The magnetization curve of the spin-½ Heisenberg comb with two-spin teeth

Each cell n ∈ ℤ has spins aₙ, bₙ and cₙ of length ½ (ħ = 1), and

H = H₀ − h Sᶻ_total, with H₀ = Σₙ [aₙ·aₙ₊₁ + 0.25 aₙ·bₙ + 0.5 bₙ·cₙ].

Bound M, the ground state's Sᶻ per cell, for h ≥ 0.

Bounds on energies, M and h are rounded outwards (lower ones down, upper ones up). Widths come from the printed bounds.

Let e(h) be the ground-state energy per cell. At h = 1.4, the translates of

K = a₁·a₂ + 0.25 a₁·b₁ + 0.5 b₁·c₁ − 0.75 aᶻ₁ − 0.65 aᶻ₂ − 1.4 bᶻ₁ − 1.4 cᶻ₁

add up to H. The sectors of K begin at 2.5375 for total Sᶻ = −2 (1 state), 0.537 for −1 (4), −1.138 for 0 (6), −2.0311 for 1 (4) and −1.6625 for 2 (1). So e(1.4) ≥ −2.032.

Below, L ≤ e comes in the same way from clusters of up to ten spins, with the best added operator that cancels between translates. These are separate certificates, which are not printed, and L(1.4) = −1.854 improves on the bound from K. A matrix-product state with ⟨H₀⟩ ≤ ε and magnetization m (both rounded safely) gives e ≤ U = ε − hm, rounded up. Reversing all spins shows that M ≥ 0 for h > 0. A ground state at h is a trial state at h′, so (h′ − h)M ≤ U(h) − L(h′), and the best h′ on each side gives the last column. A cluster certificate proves M = 1.5 for h > 2.135.

h | ε | m | U | L | proved M
0 | −0.8274 | 0 | −0.8274 | −0.883 | within ±0.14
0.2 | −0.8246 | 0.0268 | −0.8299 | −0.883 | 0 to 0.27
0.4 | −0.8058 | 0.084 | −0.8394 | −0.883 | 0 to 0.73
0.6 | −0.3413 | 1.0011 | −0.9419 | −0.985 | 0.29 to 1.14
0.8 | −0.2929 | 1.0739 | −1.152 | −1.188 | 0.83 to 1.17
1 | −0.2635 | 1.1066 | −1.3701 | −1.401 | 0.96 to 1.21
1.2 | −0.2268 | 1.1399 | −1.5946 | −1.623 | 1.01 to 1.26
1.4 | −0.179 | 1.1766 | −1.8262 | −1.854 | 1.06 to 1.29
1.6 | −0.115 | 1.2192 | −2.0657 | −2.097 | 1.10 to 1.33
1.8 | −0.0247 | 1.2722 | −2.3146 | −2.347 | 1.15 to 1.37
2 | 0.1231 | 1.3496 | −2.5761 | −2.597 | 1.20 to 1.44
2.2 | 0.4375 | 1.5 | −2.8625 | −2.8625 | 1.5

The trial magnetization rises at every step of this grid until it saturates.

At h = 1, the rows 0.6 and 1.4 give (−0.985 + 1.3701)/0.4 ≤ M ≤ (−1.3701 + 1.854)/0.4. That interval depends on the cluster (a run of sites in the order a₁, b₁, c₁, a₂, …) as follows. The row a₁…a₂ beats the −2.032 of K on the same cluster, because K has only simple weights and no other added operator.

best of up to three clusters of each length, by the sum of both L | L(0.6) | L(1.4) | M(1) | width, as a part of saturation | time
a₁…a₂ | −1.234 | −2.031 | 0.34 to 1.5 | 77% | 0.06 s
a₁…b₂ | −1.23 | −2.03 | 0.35 to 1.5 | 77% | 0.08 s
a₁…c₂ | −1.23 | −2.03 | 0.35 to 1.5 | 77% | 0.1 s
a₁…a₃ | −1.001 | −1.908 | 0.92 to 1.35 | 29% | 0.2 s
a₁…b₃ | −0.998 | −1.908 | 0.93 to 1.35 | 28% | 0.4 s
a₁…c₃ | −0.998 | −1.908 | 0.93 to 1.35 | 28% | 1 s
first table (up to 10 spins) | −0.985 | −1.854 | 0.96 to 1.21 | 17% | 9 s

The rounded table can't prove an exactly flat plateau, but it limits how wide one can be. A state of magnetization M has ⟨H₀⟩ ≥ L + hM for every row of the first table. To be a ground state it must lie at or below every trial energy, which is possible only between the fields listed here for chosen values of M.

M | ⟨H₀⟩ ≥ | lowest h | highest h
0 | −0.883 | 0 | (−0.3413 + 0.883)/1.0011 ≤ 0.55
1/2 | −0.683 | (−0.683 + 0.8246)/(0.5 − 0.0268) ≥ 0.29 | (−0.2929 + 0.683)/(1.0739 − 0.5) ≤ 0.68
1 | −0.385 | (−0.385 + 0.8058)/(1 − 0.084) ≥ 0.45 | (−0.2268 + 0.385)/(1.1399 − 1) ≤ 1.14